Bounds on the lowest ²Σ⁺ and ⁴Σ⁺ levels of Li₂H⁴⁺ (line with spacings R and 3R/2, R = 1 bohr)

Three electrons move in the continuum around fixed nuclei: Li(1), Li(2) and H lie on a line in that order, with spacings R and 3R/2, where R = 1. In atomic units Ĥ = h₁ + h₂ + h₃ + 1/r₁₂ + 1/r₁₃ + 1/r₂₃, with h = −∇²/2 − 3/r_Li(1) − 3/r_Li(2) − 1/r_H. Energies omit the nuclear repulsion, 9/1 + 3/1.5 + 3/2.5 = 12.2. The point group is C∞v, of whose rotations about the z axis only multiples of 45° are used to sort the states. In each of the sectors ²Σ⁺ (totally symmetric) and ⁴Σ⁺, the levels are E₀ ≤ E₁ ≤ …, with each multiplet counted once. Enclose E₀.

Bounds are rounded outwards (lower ones and ρ down, upper ones up). Percentage gaps come from the printed numbers.

The simplest bound unites the centres. With the hydrogen-like g_A = −∇²/2 − 7/r_A, h = (3/7)g_Li(1) + (3/7)g_Li(2) + (1/7)g_H, so dropping the repulsion and filling each g's shells gives at least −55.125 for doublets (1s² 2s) and −36.75 for quartets (1s 2s 2p). The states of h below −1.16 are counted by the eigenvalues above 1 of its Birman–Schwinger kernel. Expanding that in 1950 Sturmians, with a bound on the rest, shows that eigenvalue number 31 is at most 0.979, so there are only 30: 10×σ + 6×π + 3×δ + φ. Gaussian orbitals |i⟩ approximate those, and 3×σ + 2×π more allow for correlation. Bounds on their residuals prove h ≥ Σ eᵢ|i⟩⟨i| − 1.16(1 − P), where P projects on all 37. These are the main ones used below, with their radius about the centre of charge, their mean inverse distance from each kind of centre (which shows where they sit) and their e:

orbital | √⟨r²⟩ | ⟨1/r_Li(1)⟩ | ⟨1/r_Li(2)⟩ | ⟨1/r_H⟩ | e
1σ | 0.683 | 1.94 | 2.22 | 0.54 | −8.731
2σ | 0.850 | 2.26 | 2.00 | 0.54 | −6.863
1π | 1.20 | 0.96 | 1.02 | 0.49 | −3.961
3σ | 1.60 | 0.60 | 0.96 | 1.14 | −3.634
4σ | 1.7 | 0.89 | 0.71 | 0.62 | −3.050
5σ | 1.9 | 0.87 | 0.80 | 0.39 | −2.682
1δ | 2.0 | 0.58 | 0.60 | 0.42 | −2.238
6σ | 2.5 | 0.54 | 0.66 | 0.77 | −1.984
1φ | 3.0 | 0.38 | 0.39 | 0.32 | −1.397

Without repulsion a configuration has its bare energy, the sum of its e. Bazley's projection restores part of the repulsion: by Cauchy–Schwarz, 1/r₁₂ is at least the operator that is (Q r₁₂ Q)⁻¹ on a set Q of orbital pairs and 0 elsewhere. One use of it is to split Ĥ into pairs, as half the sum of hᵢ + hⱼ + 2/rᵢⱼ. Each term is then above −13.754 (³Σ⁺) as a triplet and −14.798 (¹Σ⁺) as a singlet. That gives (3/4)(−13.754 − 14.798) ≥ −21.414 for doublets, which have on average 3/2 pairs of each kind, and (3/2)(−13.754) ≥ −20.631 for quartets, whose three pairs are all triplets. With the three projected repulsions kept together, a state with an electron outside P is only known to lie above the other two electrons' bound plus that electron's −1.16. That is a ceiling on the bounds, at −16.058 − 1.16 = −17.218 for doublets and −14.660 − 1.16 = −15.820 for quartets. With all pairs in Q, the sectors with the lowest bounds are:

sector | lowest configuration | bare | configurations | E₀ ≥
²Σ⁺ | (1σ)² 2σ | −8.731 − 8.731 − 6.863 = −24.325 | 1933 | −20.679
²Π | (1σ)² 1π | −8.731 − 8.731 − 3.961 = −21.423 | 2816 | −18.356
²Δ | (1σ)² 1δ | −8.731 − 8.731 − 2.238 = −19.700 | 2081 | −17.272
²Φ | (1σ)² 1φ | −8.731 − 8.731 − 1.397 = −18.859 | 1402 | ceiling
⁴Σ⁺ | 1σ 2σ 3σ | −8.731 − 6.863 − 3.634 = −19.228 | 797 | −17.066
⁴Π | 1σ 2σ 1π | −8.731 − 6.863 − 3.961 = −19.555 | 1313 | −17.009
⁴Δ | 1σ 2σ 1δ | −8.731 − 6.863 − 2.238 = −17.832 | 955 | −15.885
⁴Φ | 1σ 2σ 1φ | −8.731 − 6.863 − 1.397 = −16.991 | 634 | ceiling
⁴Σ⁻ | 1σ (1π)² | −8.731 − 3.961 − 3.961 = −16.653 | 667 | ceiling

The next bare energies in ²Σ⁺ are 1σ (2σ)² at −22.457, (1σ)² 3σ at −21.096 and (1σ)² 4σ at −20.512. The next bare energies in ⁴Σ⁺ are 1σ 2σ 4σ at −18.644, 1σ 2σ 5σ at −18.276 and 1σ 2σ 6σ at −17.578. With Q limited to pairs of the lowest orbitals (30 s in all), the ceiling and the first two levels' bounds are:

orbitals | ²Σ⁺ ceiling | E₀ ≥ | E₁ ≥ | ⁴Σ⁺ ceiling | E₀ ≥ | E₁ ≥
2 | −17.355 | −21.014 | −19.830 | −15.898 | −18.373 | −17.789
4 | −17.345 | −21.004 | −19.820 | −15.898 | −18.373 | −17.789
5 | −17.324 | −20.964 | −19.322 | −15.883 | −17.774 | −17.406
7 | −17.311 | −20.915 | −19.257 | −15.871 | −17.180 | −16.696
13 | −17.307 | −20.905 | −19.250 | −15.870 | −17.177 | −16.695
18 | −17.297 | −20.879 | −19.215 | −15.862 | −17.146 | −16.568
30 | −17.291 | −20.862 | −19.194 | −15.857 | −17.134 | −16.559
33 | −17.272 | −20.809 | −19.125 | −15.854 | −17.126 | −16.545
37 | −17.218 | −20.679 | −18.986 | −15.820 | −17.066 | −16.495

For a normalized ψ of K symmetrized correlated Gaussians, λ = ⟨Ĥ⟩ is an upper bound and r = (Ĥ − λ)ψ is the residual. If λ < ρ ≤ E₁, then (Ĥ − E₀)(Ĥ − ρ) ≥ 0, which gives Temple's E₀ ≥ λ − ‖r‖²/(ρ − λ). Even with half its kinetic energy, h is certified to stay above −13.7. So with T the electrons' kinetic energy and any s > 0, Ĥ + c ≥ (T + s)/2 for c = 41.1 + s/2. Dividing the product by Ĥ + c discounts the residual's short wavelengths, and gives the weighted bound E₀ ≥ λ − μ(ρ + c)/(ρ − λ) for a certified μ ≥ 2⟨r|(T + s)⁻¹|r⟩. Both norms are rounded up far enough to cover the rounding of λ.

²Σ⁺ has ρ = −18.986, s = 10 and c = 46.1:

K | λ | ‖r‖² | μ | Temple's bound | weighted bound | seconds
4 | −19.867 | 65.4 | 0.879 | −94.2 | −46.920 | 0.3
8 | −20.269 | 45.9 | 0.324 | −56.1 | −27.117 | 0.7
16 | −20.391 | 29.6 | 0.150 | −41.5 | −23.286 | 1.5
32 | −20.454 | 20.9 | 0.0481 | −34.7 | −21.343 | 3.7
64 | −20.473 | 11.2 | 0.0142 | −28.01 | −20.732 | 11
128 | −20.4784 | 5.81 | 0.00322 | −24.38 | −20.5370 | 42
256 | −20.4796 | 3.00 | 0.000707 | −22.49 | −20.4925 | 150

In the last row ρ − λ = 1.4936, so the weighted bound subtracts 0.000707·27.114/1.4936 ≤ 0.0129.

⁴Σ⁺ has ρ = −16.495, s = 10 and c = 46.1:

K | λ | ‖r‖² | μ | Temple's bound | weighted bound | seconds
4 | −16.694 | 44.1 | 0.396 | −238.4 | −75.607 | 0.3
8 | −16.865 | 36.0 | 0.194 | −114.2 | −32.388 | 0.6
16 | −16.958 | 26.5 | 0.0992 | −74.2 | −23.302 | 1.4
32 | −17.002 | 14.2 | 0.0311 | −45.1 | −18.819 | 3.6
64 | −17.016 | 9.25 | 0.0103 | −34.8 | −17.602 | 11
128 | −17.020 | 4.52 | 0.00223 | −25.63 | −17.146 | 39
256 | −17.0214 | 2.48 | 0.000497 | −21.74 | −17.0494 | 160

In the last row ρ − λ = 0.5264, so the weighted bound subtracts 0.000497·29.605/0.5264 ≤ 0.0280.

Here are the lower bounds together. In brackets is each one's gap to the best upper bound, relative to the ionization energy (the ion's ground energy, from a separate trial function, less this level's upper bound: −15.975 + 20.479 = 4.504 for ²Σ⁺) and the mean electron repulsion (2.086 for ⁴Σ⁺).

method | ²Σ⁺ | ⁴Σ⁺
united centres | −55.125 (769%) | −36.75 (946%)
bare | −24.325 (85%) | −19.228 (106%)
pairs | −21.414 (21%) | −20.631 (173%)
Bazley, 37 orbitals | −20.679 (4.4%) | −17.066 (2.1%)
Temple | −22.49 (45%) | −21.74 (226%)
weighted | −20.4925 (0.29%) | −17.0494 (1.3%)
E₀ ∈ | [−20.4925, −20.4796] | [−17.0494, −17.0214]

⁴Σ⁺ − ²Σ⁺ is in [3.4302, 3.4711], and the first row whose bound on ⁴Σ⁺ proves that order is "bare". Adding 12.2 for the centres puts ²Σ⁺ above −8.293, at least 3.429 above separated ground-state Li⁺ + Li²⁺ + H⁺ (at most −(3 − 5/16)² − 9/2 ≤ −11.722, by a screened 1s² trial function). Adding 12.2 for the centres puts ⁴Σ⁺ above −4.850, at least 4.650 above separated ground-state Li²⁺ + Li²⁺ + H (−9/2 − 9/2 − 1/2 = −9.5). The lowest doublet is ²Σ⁺, as the same methods give ²Π ≥ −18.356, ²Δ ≥ −17.272 and at least −17.218 in every other sector. The lowest quartet is ⁴Σ⁺, as the same methods give ⁴Π ≥ −17.009, ⁴Δ ≥ −15.885 and at least −15.820 in every other sector. The last trial functions have these means, which are not bounds (Σ runs over the electrons or their pairs, and equivalent centres are averaged):

state | kinetic energy | r₁₂ | Σ1/rᵢⱼ | Σ1/r_Li(1) | Σ1/r_Li(2) | Σ1/r_H
²Σ⁺ | 12.984 | 1.07 | 3.608 | 5.781 | 6.029 | 1.640
⁴Σ⁺ | 11.987 | 1.77 | 2.086 | 4.635 | 4.963 | 2.299